Ground state of 5 logarithmic charges on the interval (0, 1) beside 2 fixed charges

5 classical unit charges move on the interval (0, 1), with the pair energy −ln|x − x′|. Each also has the energy U(x) = −3 ln|x| − 3 ln|x − 1|, from a charge 3 fixed at 0 and a charge 3 fixed at 1. Find the lowest energy E₀, and how close small clusters come to it from below.

Bounds are rounded outwards (lower ones down, upper ones up). Gaps come from the printed bounds.

With the order fixed, every term is convex, so the energy lies above its tangent plane and a stationary point is that sector's minimum. Following Stieltjes, let y = Π(x − x_i). The force on x_i from the other mobile charges is y″/(2y′), and must equal U′ = −3/x − 3/(x − 1). So (x² − x)y″ + (12x − 6)y′ vanishes at all 5 zeros of y, and is a multiple of y. The leading power fixes the factor as 80.

The operator acts as x ↦ 12x − 6, x² ↦ 26x² − 14x, x³ ↦ 42x³ − 24x², x⁴ ↦ 60x⁴ − 36x³, x⁵ ↦ 80x⁵ − 50x⁴. Matching powers from the top, each coefficient is the one before times −5/2, −18/19, −4/9, −7/34, −3/40, so y is proportional to the shifted Jacobi polynomial 1292x⁵ − 3230x⁴ + 3060x³ − 1360x² + 280x − 21, with zeros at 0.178, 0.333, 0.5, 0.667, 0.822.

The energy needs only symmetric functions. The discriminant Π(x_i − x_j)² is 2⁻⁸·3³·5⁵·7²·17⁻⁵·19⁻⁷, while |y(0)| = 2⁻²·3·7·17⁻¹·19⁻¹ and |y(1)| = 2⁻²·3·7·17⁻¹·19⁻¹. So
E₀ = 16 ln 2 − 7.5 ln 3 − 2.5 ln 5 − 7 ln 7 + 8.5 ln 17 + 9.5 ln 19,
which lies between 37.260280 and 37.260281.

Cluster bounds, for comparison. Averaging over all subsets of m charges, E is 20/(m(m − 1)) times the mean energy of a subset in the weaker field tU, with t = (m − 1)/4. The same equation gives a subset's minimum. The last column is the gap per pair, relative to the unit coupling.
m | t | polynomial | best positions | minimum | factor | lower bound | gap
2 | 1/4 | 16x² − 16x + 3 | 0.25, 0.75 | 3.20411 | 10 | 32.041 | 52%
3 | 1/2 | 12x³ − 18x² + 8x − 1 | 0.211, 0.5, 0.789 | 10.48893 | 10/3 | 34.963 | 23%
4 | 3/4 | 896x⁴ − 1792x³ + 1248x² − 352x + 33 | 0.191, 0.392, 0.608, 0.809 | 21.82878 | 5/3 | 36.381 | 8.8%